The scattering parameter of the Woods–Saxon potential of radius 6 in the d wave, bounded by its Born series

In the continuum in three dimensions, H = −∇² + g v(r) (ħ = 1, mass ½), with v(r) = 1/(1 + e^(r − 6)). At zero energy and ℓ = 2 the radial function R approaches r² − a/r³. How tightly do N Born terms confine a at g = 1 and g = −0.48, and what changes with ℓ = 3?

Bounds are rounded outwards (lower ones down, upper ones up), as is the limit on the eigenvalues x, but coefficients in formulas go to the nearest. Percentages, except shares of μ, come from the printed numbers.

In the Born series a = m₀g − m₁g² + m₂g³ − …, each order inserts v and the zero-energy Green function min(r, s)²/(5 max(r, s)³) once more. Piecewise Taylor polynomials enclose these nested integrals in 0.8 s:

m₀ = ∫ r⁶ v dr/5 ≈ 34869.61
m₁ ≈ 31997.47, m₂ ≈ 45992.14, m₃ ≈ 72818.06, m₄ ≈ 118761.5, m₅ ≈ 195720.1, m₆ ≈ 323807.3

These are moments of a positive measure μ on the eigenvalues x of the Birman–Schwinger kernel K = √v (−∇²)⁻¹ √v, and a = ∫ g dμ/(1 + gx). Here Tr K ≈ 3.9285 and Tr K² ≈ 3.4371, which exceeds each x², so 0 < x < 1/0.53. For g > −0.53, Jensen's inequality for dμ shows that 34869.6g/(1 + 0.917632g) is below a for repulsion and above it for attraction. For x dμ it gives a ≤ 34869.6g − 31997.5g²/(1 + 1.43737g). For (1 − 0.53x)dμ, whose mean is (m₁ − 0.53m₂)/(m₀ − 0.53m₁) ≈ 0.425530, it gives a ≥ 23126.7g/(1 + 0.425530g) + 11742.9g/(1 + 100g/53). With m₀m₂ − m₁² ≈ 5.7989×10⁸, m₀m₃ − m₁m₂ ≈ 1.0675×10⁹ and m₁m₃ − m₂² ≈ 2.1472×10⁸, the two-point Gauss rule sharpens the first formula to (34869.6g + 32193.2g²)/(1 + 1.84088g + 0.370273g²). Decimals are shown rounded, while these formulas, the Born sums and the bounds use unrounded ones. The tables use such rules for N moments, fixing nodes at the ends of the range as needed (Radau, Lobatto), and gaps are relative to a as found by direct integration.

At g = 1 the series diverges, its radius being below m₁/m₂ ≈ 0.6957:
N | Born sum | lower | upper | gap
1 | 34870 | 12079 | 34870 | 109%
2 | 2872 | 18183 | 23786 | 27%
3 | 48860 | 20291 | 21742 | 6.9%
4 | −23950 | 20884 | 21258 | 1.8%
5 | 94810 | 20949 | 21026 | 0.37%
6 | −100900 | 21002.8 | 21016 | 0.063%
7 | 222900 | 21003.9 | 21005.50 | 0.0076%
Direct integration (uncertified) gives 21005.21, so the upper bound has 68% of the slack at N = 4.

At g = −0.48 the sector has no bound state, since 0.48 < 0.53:
N | Born sum | lower | upper | gap
1 | −16737 | −177417 | −16737 | 336%
2 | −24110 | −94883 | −29912 | 136%
3 | −29196 | −73698 | −40513 | 69%
4 | −33061 | −63317 | −46210 | 36%
5 | −36088 | −54351 | −47559 | 14%
6 | −38481 | −49290 | −47771 | 3.2%
7 | −40382 | −47963 | −47792.1 | 0.36%
Direct integration (uncertified) gives −47794.0, so the four-term sum misses by 31% and the Gauss rule by 3.3%.

With ℓ = 3, R approaches r³ − a/r⁴:
m₀ = ∫ r⁸ v dr/7 ≈ 1870780
m₁ ≈ 616348.8, m₂ ≈ 448602.3, m₃ ≈ 391200.9
Now Tr K ≈ 2.8061 and Tr K² ≈ 1.3073, so 0 < x < 1/0.87. For g > −0.87, 1565230g/(1 + 0.169393g) + 305553g/(1 + 100g/87) ≤ a ≤ 1870780g − 616349g²/(1 + 0.727838g). At g = 1 that is 1480650 ≤ a ≤ 1514064, around the integrated 1498458, a gap of 2.2% instead of 6.9%. The Gauss rule (1870780g + 1238160g²)/(1 + 0.991303g + 0.0868012g²) gives a ≥ 1496046. Numerically, the largest x is 1/1.033 instead of 1/0.6029, and its share of μ 21% instead of 45%.